A quantum dot of 23 unit cubes in four layers

Layer 1:
· · · · ·
· A B C ·
· · · · ·
· D · · ·
· · · · ·

Layer 2:
· · · E ·
F · G H ·
I J K L M
N O P · ·
Q · · · ·

Layer 3:
· · · · ·
R · · · ·
S · · T U
· · · · ·
· · · · ·

Layer 4:
· · · · ·
· · · · ·
· · · V ·
· · · W ·
· · · · ·

Layers are stacked along z, with x to the right and y up the page. Bound the lowest eigenvalue λ of the continuum −∇² in the union of A to W, with ψ = 0 on its surface. How is the kinetic energy shared between the directions?

Bounds, including the ranges in percent, are rounded outwards (lower ones down, upper ones up). Gaps and those ranges come from the printed bounds.

Enlarging the dot lowers λ, so the enclosing 5×5×4 box gives λ ≥ π²(1/25 + 1/25 + 1/16) ≥ 1.406. The ball of the same volume 23, with a radius just under 1.7642, lies lower too (Faber–Krahn), so λ ≥ π²/1.7642² ≥ 3.171. Along a wall-to-wall chord of length ℓ, the kinetic energy is at least π²/ℓ² per unit probability. Summed over the axis-parallel chords through a point, 1/ℓ² is 1/25 + 1/9 + 1/9 = 59/225 in L; 1/25 + 1/16 + 1/4 = 141/400 in I; 1/9 + 1/4 + 1/4 = 11/18 in G, H and O; 1/25 + 1/9 + 1 = 259/225 in K; 1/16 + 1/9 + 1 = 169/144 in N; 1/9 + 1/9 + 1 = 11/9 in P; and no less in A, B, C, D, E, F, J, M, Q, R, S, T, U, V and W. So λ ≥ 59π²/225 ≥ 2.588.

A plane section, which costs at least its own lowest level (certified separately), can replace two of the chords. Each cube then pays for its section and for the chord normal to it.

normal | sections and their lower bounds | a cheapest cube | λ ≥
x | FINQRS 4.69; CEHLTVW 7.65; BGKP 9.35; DJO 9.58; MU 12.33; A 19.73 | I: 4.69 + π²/25 | 5.08
y | IJKLMSTUV 4.47; ABCGH 4.69; DNOP 8.10; FR 12.33; E, Q, W 19.73 | I: 4.47 + π²/16 | 5.08
z | EFGHIJKLMNOPQ 3.04; ABC 10.96; RS, TU, VW 12.33; D 19.73 | L: 3.04 + π²/9 | 4.13

The inscribed 3×2×1 box IJKNOP gives λ ≤ 49π²/36 ≤ 13.44. A better trial state mixes the normalized ground states of four boxes, each extended by zero: u₁ on IJKNOP (3×2×1, level 13.44), u₂ on BCGH (2×1×2, level 14.81), u₃ on GHKL (2×2×1, level 14.81) and u₄ on LMTU (2×1×2, level 14.81). Where they overlap, (∫uᵢuⱼ, ∫∇uᵢ·∇uⱼ) is (0.0593, 0.233) for u₁u₃; (0.360, 2.67) for u₂u₃; (0.114, 0.283) for u₃u₄. These are rounded to the safe side, and ψ = 5u₁ + 8u₂ + 10u₃ + 5u₄ has ∫ψ² ≥ 288.93 and ∫|∇ψ|² ≤ 3613.89, so λ ≤ 12.51.

Hersch's method gives each shared face its own number p, and adds p∫ψ² over that face to the energy on one side and −p∫ψ² on the other, which changes nothing in total. Each cube then separates into intervals with these Robin coefficients at their ends (∞ at walls), and λ is at least the lowest cube's level. The table gives each interval's two coefficients and its ground state, with rounded constants and coordinates measured within the cube, and adds up the exact levels, each rounded down.

cube | x ends: ground state | y | z | level ≥
A | (∞, −3.1): sinh(3.09x) | (∞, ∞): sin(πy) | (∞, ∞): sin(πz) | −9.54 + 9.86 + 9.86 = 10.18
B | (3.1, −0.3): sin(0.968x + 0.30) | (∞, ∞): sin(πy) | (∞, −1.3): sinh(0.978z) | 0.93 + 9.86 − 0.96 = 9.83
C | (0.3, ∞): sin(1.74(1−x)) | (∞, ∞): sin(πy) | (∞, −1.8): sinh(1.68z) | 3.03 + 9.86 − 2.82 = 10.07
D | (∞, ∞): sin(πx) | (∞, ∞): sin(πy) | (∞, −3.1): sinh(3.09z) | 9.86 + 9.86 − 9.54 = 10.18
E | (∞, ∞): sin(πx) | (−3.1, ∞): sinh(3.09(1−y)) | (∞, ∞): sin(πz) | 9.86 − 9.54 + 9.86 = 10.18
F | (∞, ∞): sin(πx) | (−1.9, ∞): sinh(1.80(1−y)) | (∞, 0.5): sin(1.84z) | 9.86 − 3.24 + 3.37 = 9.99
G | (∞, −0.4): sin(1.26x) | (0.7, ∞): sin(1.92(1−y)) | (1.3, ∞): sin(2.12(1−z)) | 1.59 + 3.68 + 4.49 = 9.76
H | (0.4, ∞): sin(1.79(1−x)) | (0, 3.1): cos(1.20y) | (1.8, ∞): sin(2.25(1−z)) | 3.20 + 1.44 + 5.04 = 9.68
I | (∞, 0.1): sin(1.63x) | (0.4, 1.9): cos(1.28y − 0.30) | (∞, 2.2): sin(2.33z) | 2.66 + 1.63 + 5.41 = 9.70
J | (−0.1, −1.4): cosh(1.55x − 0.065) | (−0.1, ∞): sin(1.50(1−y)) | (∞, ∞): sin(πz) | −2.41 + 2.26 + 9.86 = 9.71
K | (1.4, −0.6): sinh(0.178x + 0.13) | (1.7, −0.7): sinh(0.378y + 0.23) | (∞, ∞): sin(πz) | −0.04 − 0.15 + 9.86 = 9.67
L | (0.6, 1.9): cos(1.36x − 0.41) | (∞, 0): sin(πy/2) | (∞, 2.2): sin(2.33z) | 1.85 + 2.46 + 5.41 = 9.72
M | (−1.9, ∞): sinh(1.80(1−x)) | (∞, ∞): sin(πy) | (∞, 0.4): sin(1.79z) | −3.24 + 9.86 + 3.20 = 9.82
N | (∞, −1.2): sinh(0.790x) | (3.1, −0.4): sin(0.866y + 0.27) | (∞, ∞): sin(πz) | −0.63 + 0.74 + 9.86 = 9.97
O | (1.2, 0.1): cos(0.985x − 0.88) | (∞, 0.1): sin(1.63y) | (3.1, ∞): sin(2.47(1−z)) | 0.96 + 2.66 + 6.09 = 9.71
P | (−0.1, ∞): sin(1.50(1−x)) | (∞, −1.7): sinh(1.55y) | (∞, ∞): sin(πz) | 2.26 − 2.42 + 9.86 = 9.70
Q | (∞, ∞): sin(πx) | (∞, −3.1): sinh(3.09y) | (∞, ∞): sin(πz) | 9.86 − 9.54 + 9.86 = 10.18
R | (∞, ∞): sin(πx) | (−1.4, ∞): sinh(1.14(1−y)) | (−0.5, ∞): sin(1.17(1−z)) | 9.86 − 1.31 + 1.35 = 9.90
S | (∞, ∞): sin(πx) | (∞, 1.4): sin(2.15y) | (−2.2, ∞): sinh(2.14(1−z)) | 9.86 + 4.61 − 4.58 = 9.89
T | (∞, 1.5): sin(2.17x) | (∞, ∞): sin(πy) | (−2.2, 2.5): sinh(2.20(1−z) + 1.4) | 4.72 + 9.86 − 4.83 = 9.75
U | (−1.5, ∞): sinh(1.29(1−x)) | (∞, ∞): sin(πy) | (−0.4, ∞): sin(1.26(1−z)) | −1.66 + 9.86 + 1.59 = 9.79
V | (∞, ∞): sin(πx) | (3.1, ∞): sin(2.47(1−y)) | (−2.5, ∞): sinh(2.46(1−z)) | 9.86 + 6.09 − 6.08 = 9.87
W | (∞, ∞): sin(πx) | (∞, −3.1): sinh(3.09y) | (∞, ∞): sin(πz) | 9.86 − 9.54 + 9.86 = 10.18

Hence λ ≥ 9.67, set by K, which beats the planes' 5.08. Subdividing tightens this. Each row below uses the optimal p on its grid for the lower bound, and Rayleigh–Ritz with piecewise triquadratic functions for the upper one. Graded parts grow as 1:3:5 from both ends.

parts per side | numbers p | functions | lower | upper | gap/upper | time
1 | 28 | 57 | 9.77 | 11.48 | 15% | 20 ms
2 equal | 388 | 891 | 10.26 | 11.26 | 8.9% | 70 ms
4 equal | 3760 | 9303 | 10.69 | 11.16 | 4.2% | 0.8 s
4 graded | 3760 | 9303 | 10.80 | 11.13 | 3.0% | 0.7 s
6 graded | 13428 | 34067 | 10.94 | 11.11 | 1.5% | 6.6 s

Let T be the ground state's kinetic energy along one axis. Multiplying that term by t is the same as dividing lengths along the axis by √t, and the new level is at most 11.11 + (t − 1)T.

axis | t | lower | upper | hence
x | 0.64 | 9.98 | 10.29 | T ≤ 3.14
x | 1.44 | 11.64 | 11.99 | T ≥ 1.20
y | 0.64 | 9.19 | 9.46 | T ≤ 5.34
y | 1.44 | 12.12 | 12.47 | T ≥ 2.29
z | 0.64 | 8.57 | 8.79 | T ≤ 7.06
z | 1.44 | 12.68 | 13.06 | T ≥ 3.56

With 10.94 ≤ λ ≤ 11.11, T is 10% to 29% of λ along x (the best trial state has 19.1%), 20% to 49% of λ along y (the best trial state has 33.8%) and 32% to 65% of λ along z (the best trial state has 47.1%).